Whole electrons as constraints: ClOO as the O1–O2 bond stretches, (5e, 5o)

The model geometry is Cs, with these bond lengths in Å: O1–O2 1.18; Cl–O2 2.34. Angle: Cl–O2–O1 117°. From there O1–O2 is set to r = 1.18, 1.7, 2 and 2.4 Å, the pieces moving rigidly. At each point H is the Coulomb Hamiltonian of 5 electrons in the 5 active orbitals of a ²A′ CASSCF/cc-pVDZ solution, with 14 inner orbitals (12 a′, 2 a″) kept full. This finite model is defined by its integrals in double precision, and its lower bounds say nothing about the continuum.

The active orbitals are rotated to diagonalize their Löwdin population on one side of the bond, A (O1), assigned to A if that exceeds ½, and made natural within each side. At 2.4 Å, A has orbitals 1 and 2 of these (Cs labels):
1 (a″): O1 2pπ
2 (a′): O1 2p
3 (a′): nonbonding; O2 2p 79%, Cl 3p 21%
4 (a″): O2 2pπ
5 (a′): σ*(Cl–O2); Cl 3p 72%, O2 2p 27%

E(r) is H's lowest doublet eigenvalue, in millihartree (mEh) from −609.119 hartree, and the stretching energy is E(2.4 Å) − E(1.18 Å). Do the density-matrix lower bounds share out fractions of an electron, and what does it buy to forbid that?

Energy bounds are rounded outwards (lower ones down, upper ones up). The gaps and percentages that follow come from the printed numbers.

⟨H⟩ is linear in the one- and two-electron density matrices (the moments), so its minimum under conditions that every state obeys is a lower bound, here certified in interval arithmetic. The minimizing moments are called the optimum. With annihilators a, occupations n = a†a and their total N, ⟨B†B⟩ ≥ 0 for any linear combination B of monomials aa (D), a†a† (Q) or a†a (G). For aaa (T1) or a†aa (T2), the three-electron terms cancel in ⟨B†B + BB†⟩ ≥ 0. With S_z = S = 1/2, the sum rules are ⟨X(N↑ − 3)⟩ = ⟨X(N↓ − 2)⟩ = ⟨XS₊⟩ = 0 for X = 1 or a†a.

A count K, meaning a sum of occupations with integer coefficients, has integer eigenvalues, so ⟨(K − j)(K − j − 1)⟩ ≥ 0 for every whole j. This cut is linear in the moments. It says that if ⟨K⟩ has the fractional part f, then K's variance is at least f(1 − f), where G only asks for 0.

Full CI gives a numerically exact trial state Ψ, and a stretching energy of 85.366 mEh. Each lower bound below is followed by its gap to the trial energy, as a share of that. N_A counts the active electrons on A, and is listed by its mean and variance (rounded and uncertified).
r | E ≤ | N_A in Ψ | E ≥ by DQG | its N_A | E ≥ by DQG+T1+T2 | its N_A
1.18 Å | 0.190 | 1.983, 0.542 | −3.75 (4.6%) | 1.983, 0.521 | −0.084 (0.32%) | 1.983, 0.539
1.7 Å | 65.225 | 1.987, 0.214 | 54.84 (12%) | 1.983, 0.198 | 63.570 (1.9%) | 1.986, 0.210
2 Å | 83.397 | 1.994, 0.078 | 77.16 (7.3%) | 1.991, 0.077 | 82.917 (0.56%) | 1.993, 0.078
2.4 Å | 85.556 | 1.999, 0.013 | 84.011 (1.8%) | 1.998, 0.015 | 85.538 (0.021%) | 1.999, 0.013
At 2.4 Å neither optimum clearly breaks the cut for N_A, but other counts can still be too sharp.

At 2.4 Å, Ψ has the leading weights |11111⟩ 0.983, |10211⟩ 0.0050, |12011⟩ 0.0034, |12110⟩ 0.0024 (digits are occupations), and the mean occupations 1.00, 1.00, 1.00, 1.00, 1.00. The DQG optimum has 1.00, 1.00, 1.00, 1.00, 1.00. A search over coefficients 0 and ±1 now adds, at first one at a time, cuts that are violated by over 0.001 (n with no arrow counts both spins). Each line describes the optimum under the cuts above it, only the first few are shown, and a sum marked ≈ was taken before rounding. From DQG, each line's cut is the best of up to six tried.

From DQG, where E ≥ 84.011:
K = n₂↓ + n₃ + n₅ − n₁ − n₄ has the mean 0.6673 and the variance 0.2127, below 0.6673×0.3327 = 0.2220 (in Ψ, 0.6616 and 0.2240). Imposing ⟨K(K − 1)⟩ ≥ 0 gains next to nothing.
K = n₂ + n₃ + n₅ − n₁↑ − n₄ has the mean 1.6482 and the variance 0.2221, below 0.6482×0.3518 = 0.2280 (in Ψ, 1.6647 and 0.2230). Imposing ⟨(K − 1)(K − 2)⟩ ≥ 0 gains next to nothing.

At 1.7 Å, the orbitals are 1 [O1 2pπ, a″], 2 [O1 2p, a′], 3 [nonbonding, a′], 4 [O2 2pπ, a″] and 5 [σ*(Cl–O2), a′], with the first 2 on A. Ψ has the leading weights |11111⟩ 0.576, |11210⟩ 0.108, |11012⟩ 0.065, |10211⟩ 0.056, and the mean occupations 1.00, 0.99, 1.07, 1.00, 0.94. The DQG optimum has 1.00, 0.99, 1.07, 1.01, 0.94.

From DQG, where E ≥ 54.84:
K = n₁ + n₄ has the mean 2.0037 and the variance 0.0006, below 0.0037×0.9963 = 0.0037 (in Ψ, 2.0006 and 0.0057). Imposing ⟨(K − 2)(K − 3)⟩ ≥ 0 gives E ≥ 54.90, with 0.6% of the gap closed.
K = n₁ + n₄ + n₅↑ has the mean 2.7381 and the variance 0.1922, below 0.7381×0.2619 = 0.1933 (in Ψ, 2.7403 and 0.1966). Imposing ⟨(K − 2)(K − 3)⟩ ≥ 0 gains next to nothing.

The lower bounds after up to 6 such cuts each, with the share of each gap that the cut for N_A alone closes, and that all of them close (– if the search found none violated by over 0.001 at the start, or there was no gap):
r | DQG and cuts | N_A alone | all cuts | DQG+T1+T2 and cuts | N_A alone | all cuts
1.18 Å | −3.75 (4.6%) | – | – | −0.084 (0.32%) | – | –
1.7 Å | 54.90 (12%) | – | 0.6% | 63.570 (1.9%) | – | –
2 Å | 77.18 (7.3%) | – | 0.3% | 82.917 (0.56%) | – | –
2.4 Å | 84.016 (1.8%) | – | 0.3% | 85.538 (0.021%) | – | –

At 2.4 Å, DQG with cuts (2.7 s, the whole search included) is still looser than DQG+T1+T2 without (0.8 s). In this orbital space the stretching energy is at least 84.011 − 0.190 = 83.821 mEh by DQG, and at least 85.538 − 0.190 = 85.348 by DQG+T1+T2.